Ising model on the triangles-in-kagome lattice, with J₁, J₁′, J₂ and J₃′

The infinite triangles-in-kagome lattice has sites (2,0), (0,2), (2,2) of type A and (−1,−1), (2,−1), (1,1), (2,1), (−1,2), (1,2) of type B, repeated with periods (4,0) and (0,4), with metric R² = x² + xy + y². Each site has a spin σ = ±1, and H = Σ J σᵢσⱼ, counting each pair once, with couplings labelled by symmetry class.

class | R² | example | pairs per site
1 | 1 | (2,0) to (1,1), A–B | 4/3
1′ | 1 | (1,1) to (2,1), B–B | 2/3
2 | 3 | (2,0) to (1,2), A–B | 2/3
3′ | 4 | (3,−1) to (1,1), B–B | 2/3

Bound the ground-state energy per site, E₀, for (J₁, J₁′, J₂, J₃′) = (5, 2, 1, 5), (3, 1, −2, 1), (3, 1, 3, 3) and (8, −6, −7, 9).

With spatial averages C = ⟨σᵢσⱼ⟩, the energy per site is E = (4/3)J₁C₁ + (2/3)J₁′C₁′ + (2/3)J₂C₂ + (2/3)J₃′C₃′. An inequality that holds in every state of a small cluster can be averaged over all the cluster's symmetry images. That makes it a linear constraint on these moments in any configuration, periodic or not. Below, a, b, c, … are the values on a cluster's sites, in order, and brackets give the classes of their pairs. Each step adds a constraint that the last optimum violates, and minimizes E again. The steps were picked from a wider search, with the final certificate known.

For (5, 2, 1, 5), E = (20/3)C₁ + (4/3)C₁′ + (2/3)C₂ + (10/3)C₃′. Term by term, E ≥ −12 at the moments (C₁, C₁′, C₂, C₃′) = (−1, −1, −1, −1).
On the straight row a (3,−1), b (2,0), c (1,1) [ab, bc in class 1; ac in 3′], ⟨(a+b+c)²⟩ = 3 + 4C₁ + 2C₃′ ≥ 1, as the sum is odd, so L₁ = 1 + 2C₁ + C₃′ ≥ 0. It was −2 at the last optimum; now linear programming gives E ≥ −16/3 at (−1, −1, −1, 1).
On the equilateral triangle a (1,1), b (2,1), c (1,2) [all pairs in class 1′], (a+b+c)² ≥ 1 gives L₂ = 1 + 3C₁′ ≥ 0. It was −2; now E ≥ −40/9 at (−1, −1/3, −1, 1).
On (2,0), (1,1), (1,2) [ab in 1; bc in 1′; ac in 2], (a+b+c)² ≥ 1 gives L₃ = 1 + C₁ + C₁′ + C₂ ≥ 0. It was −4/3; now E ≥ −38/9 at (0, −1/3, −2/3, −1).
The certificate is E + 38/9 = 3L₁ + (2/9)L₂ + (2/3)L₃ + (1/3)(1 + C₃′), in which no term is negative. From above, a search of periodic cells suggests σ = +1 only at (1,−10), (2,−9), (1,−6), (2,−5), (3,−5), (0,−2), (1,−2), (2,−2), (2,−1), (−2,0), (2,0), (−10,1), (−6,1), (−2,1), (1,1), (9,1), (−9,2), (−5,2), (−2,2), (−1,2), (0,2), (2,2), (−5,3), (3,3), (0,6), (1,9), with periods (4,4), (12,−12) (54-site cell). Per cell 40 of 72, 24 of 36, 28 of 36 and 32 of 36 pairs are antiparallel, and the moments are (−1/9, −1/3, −5/9, −7/9), so −38/9 ≤ E₀ ≤ −112/27. The gap, (1/3)·(2/9) = 2/27, comes from 1 + C₃′ = 2/9. The search did not close it.
Relative to the ordering energy (a uniformly random configuration’s energy minus this one’s), 112/27, the gap went 189%, 29%, 7.1%, 1.8%, and dropping one constraint widens it to 146% (L₁), 13% (L₂) or 7.1% (L₃). The simpler choice of σ = −1 only at (1,−6), (2,−5), (3,−5), (0,−2), (1,−2), (2,−2), (3,−1), (2,0), (2,1), (0,2), (2,2), (3,2), (1,5), (2,5), (3,6), (3,7), (2,9), with periods (4,0), (−8,16) (36-site cell) has moments (−1/6, −1/3, −1/2, −2/3), so the certificate's nonzero term is 1 + C₃′ = 1/3, and it lies (1/3)·(1/3) = 1/9 above the lower bound.

For (3, 1, −2, 1), E = 4C₁ + (2/3)C₁′ − (4/3)C₂ + (2/3)C₃′. With L₁ to L₃, E ≥ −44/9 at (−1, −1/3, 1, 1).
On (2,0), (1,1), (2,1) [ab, ac in 1; bc in 1′], (a+b+c)² ≥ 1 gives L₄ = 1 + 2C₁ + C₁′ ≥ 0. It was −4/3; now E ≥ −4 at (−1, 1, 1, 1).
On the sites of L₃, (a+b−c)² ≥ 1 gives L₅ = 1 + C₁ − C₁′ − C₂ ≥ 0. It was −2; now E ≥ −28/9 at (−1/3, −1/3, 1, −1/3).
The certificate is E + 28/9 = (2/3)L₁ + (10/9)L₄ + (4/9)L₅ + (8/9)(1 − C₂). Take σ = −1 only where 2x + y ≡ 0, 2, 5, 7 mod 8 (18-site cell). Per cell 16 of 24, 8 of 12, 0 of 12 and 8 of 12 pairs are antiparallel, which matches the optimum, so E₀ = −28/9.
Relative to the ordering energy, 28/9, the gap went 57%, 29%, 0, and dropping one constraint reopens it to 14% (L₁), 29% (L₄) or 29% (L₅). For general couplings the multipliers are 2J₃′/3 on L₁, (4J₁ + 2J₁′ − 4J₃′)/9 on L₄, (4J₁ − 4J₁′ − 4J₃′)/9 on L₅ and (4J₁′ + 4J₃′ − 4J₁ − 6J₂)/9 on (1 − C₂). Varying J₂ alone, the proof holds for J₂ ≤ −2/3. Above −2/3 the structure is beaten by σ = +1 on type A and σ = −1 on type B, with moments (−1, 1, −1, 1).

For (3, 1, 3, 3), E = 4C₁ + (2/3)C₁′ + 2C₂ + 2C₃′. With L₁ to L₅, E ≥ −4 at (0, 0, −1, −1).
The certificate is E + 4 = (5/3)L₁ + (2/3)L₃ + (4/3)(1 + C₂) + (1/3)(1 + C₃′). Take σ = −1 only at (0,−2), (1,−2), (2,−2), (5,−2), (−1,−1), (2,−1), (−2,0), (2,0), (−2,1), (1,1), (−2,2), (−1,2), (0,2), (3,2), (2,3), (3,3), (−2,5), (5,5), with periods (8,0), (0,8) (36-site cell). Per cell 24 of 48, 12 of 24, 24 of 24 and 24 of 24 pairs are antiparallel, which matches the optimum, so E₀ = −4.
Relative to the ordering energy, 4, dropping one constraint reopens the gap to 83% (L₁) or 5.6% (L₃). For general couplings the multipliers are (2J₁ − J₁′)/3 on L₁, 2J₁′/3 on L₃, (2J₂ − 2J₁′)/3 on (1 + C₂) and (J₁′ + 2J₃′ − 2J₁)/3 on (1 + C₃′). Varying J₃′ alone, the proof holds for J₃′ ≥ 5/2. Below 5/2 the structure is beaten by σ = +1 on type A and σ = −1 on type B, with moments (−1, 1, −1, 1).

For (8, −6, −7, 9), E = (32/3)C₁ − 4C₁′ − (14/3)C₂ + 6C₃′. With L₁ to L₅, E ≥ −32/3 at (0, 0, 1, −1).
The certificate is E + 32/3 = (10/3)L₁ + 4L₅ + (2/3)(1 − C₂) + (8/3)(1 + C₃′). Take σ = −1 only at (−2,−2), (−1,−2), (0,−2), (3,−2), (−2,−1), (−1,−1), (−2,0), (2,0), (1,1), (2,1), (0,2), (1,2), (2,2), (5,2), (−2,3), (3,3), (2,5), (5,5), with periods (8,0), (0,8) (36-site cell). Per cell 24 of 48, 12 of 24, 0 of 24 and 24 of 24 pairs are antiparallel, which matches the optimum, so E₀ = −32/3.
Relative to the ordering energy, 32/3, dropping one constraint reopens the gap to 50% (L₁) or 38% (L₅). As C₁′ = (1/2)L₁ − L₅ + (1 − C₂) − (1/2)(1 + C₃′), any configuration within ε of E₀ has −(1/4)ε ≤ C₁′ ≤ (3/2)ε.

The searches whose results were kept took 0.4 s.